Anticommutation bounds for Ising bonds with mixed axes on a square cupola

With Pauli matrices X, Y, Z on 12 sites, H is the sum of
−2XᵢXⱼ on i–j = 1–2, 3–4, 3–10, 4–5, 6–7, 7–8, 8–12, 9–10, 9–12
−ZᵢZⱼ on i–j = 1–8, 2–3, 5–6, 10–11, 11–12
−YᵢYⱼ on i–j = 1–9, 2–9, 4–10, 5–11, 6–11, 7–12
Bound its lowest eigenvalue E₀.

Bounds, including those on the stars' eigenvalues, are rounded outwards (lower ones down, upper ones up). Percentages come from the printed bounds.

The 20 terms alone give E₀ ≥ −9×2 − 11×1 = −29. If strings P anticommute in pairs, (Σ cP)² = Σ c². Split H into such groups, and add up their minima:
  −2X₁X₂ − Z₂Z₃ − Y₂Y₉ ≥ −√6
  −2X₃X₄ ≥ −2
  −2X₃X₁₀ − Z₁₀Z₁₁ − Y₄Y₁₀ ≥ −√6
  −2X₄X₅ − Z₅Z₆ − Y₅Y₁₁ ≥ −√6
  −2X₆X₇ − Y₆Y₁₁ ≥ −√5
  −2X₇X₈ ≥ −2
  −2X₈X₁₂ − Z₁Z₈ ≥ −√5
  −2X₉X₁₀ − Y₁Y₉ ≥ −√5
  −2X₉X₁₂ − Z₁₁Z₁₂ − Y₇Y₁₂ ≥ −√6
So E₀ ≥ −4×√6 − 2×2 − 3×√5 ≥ −20.507.

Halving some terms between two groups does better:
  −2X₁X₂ − 0.5Z₂Z₃ − Y₂Y₉ ≥ −√5.25
  −2X₃X₄ − 0.5Z₂Z₃ ≥ −√4.25
  −2X₃X₁₀ − Z₁₀Z₁₁ − Y₄Y₁₀ ≥ −√6
  −2X₄X₅ − 0.5Z₅Z₆ − Y₅Y₁₁ ≥ −√5.25
  −2X₆X₇ − 0.5Z₅Z₆ − Y₆Y₁₁ ≥ −√5.25
  −2X₇X₈ − Z₁Z₈ ≥ −√5
  −2X₈X₁₂ − 0.5Z₁₁Z₁₂ − 0.5Y₇Y₁₂ ≥ −√4.5
  −2X₉X₁₀ − Y₁Y₉ ≥ −√5
  −2X₉X₁₂ − 0.5Z₁₁Z₁₂ − 0.5Y₇Y₁₂ ≥ −√4.5
So E₀ ≥ −3×√5.25 − √4.25 − √6 − 2×√5 − 2×√4.5 ≥ −20.100.

Or split H into stars, each with half of each of one site's bonds. Their lowest eigenvalues are at least −1.225 for {1,2,5,6}, −2.062 for {3,4,7,8}, −2.237 for {9}, −2.122 for {10,12} and −1.415 for {11}, so E₀ ≥ −21.044.

From above, take a stabilizer state with X₁X₂ = X₃X₄ = X₃X₁₀ = X₄X₅ = X₆X₇ = X₇X₈ = X₈X₁₂ = X₉X₁₀ = X₉X₁₂ = +1. The other 11 terms average 0, as each anticommutes with one of these (Z₁Z₈ with X₁X₂, Z₂Z₃ with X₁X₂, Z₅Z₆ with X₄X₅, Z₁₀Z₁₁ with X₃X₁₀, Z₁₁Z₁₂ with X₈X₁₂, Y₁Y₉ with X₁X₂, Y₂Y₉ with X₁X₂, Y₄Y₁₀ with X₃X₄, …). So E₀ ≤ −9×2 = −18.

A Lanczos vector on 4096 states certifies E₀ ≤ −19.42461. Relative to that upper bound, the groups are 3.5% off, the stars 8.3% and the stabilizer state 7.3%. A moment bound minimizes ⟨H⟩ requiring only ⟨O†O⟩ ≥ 0, for O in the span of 1 and:
  the 36 single Paulis (41 moments after symmetry): no gain over −29
  the 20 terms, knowing only which anticommute (Lovász): E₀ ≥ −19.922, 2.6% off
  the terms, with their true products (92 moments): E₀ ≥ −19.922, 2.6% off
  + all strings on a site or bond (407 moments, 0.2 s): E₀ ≥ −19.661, 1.2% off
  + products of touching terms (663 moments, 0.4 s): E₀ ≥ −19.445, 0.10% off
  + products of any two terms (2016 moments, 7 s): E₀ ≥ −19.42495, 0.0018% off

Uncertified means of each type of term:
term | Lovász | last relaxation | a ground state
XX | 0.905 | 0.928 | 0.928
ZZ | 0.286 | 0.198 | 0.198
YY | 0.367 | 0.289 | 0.289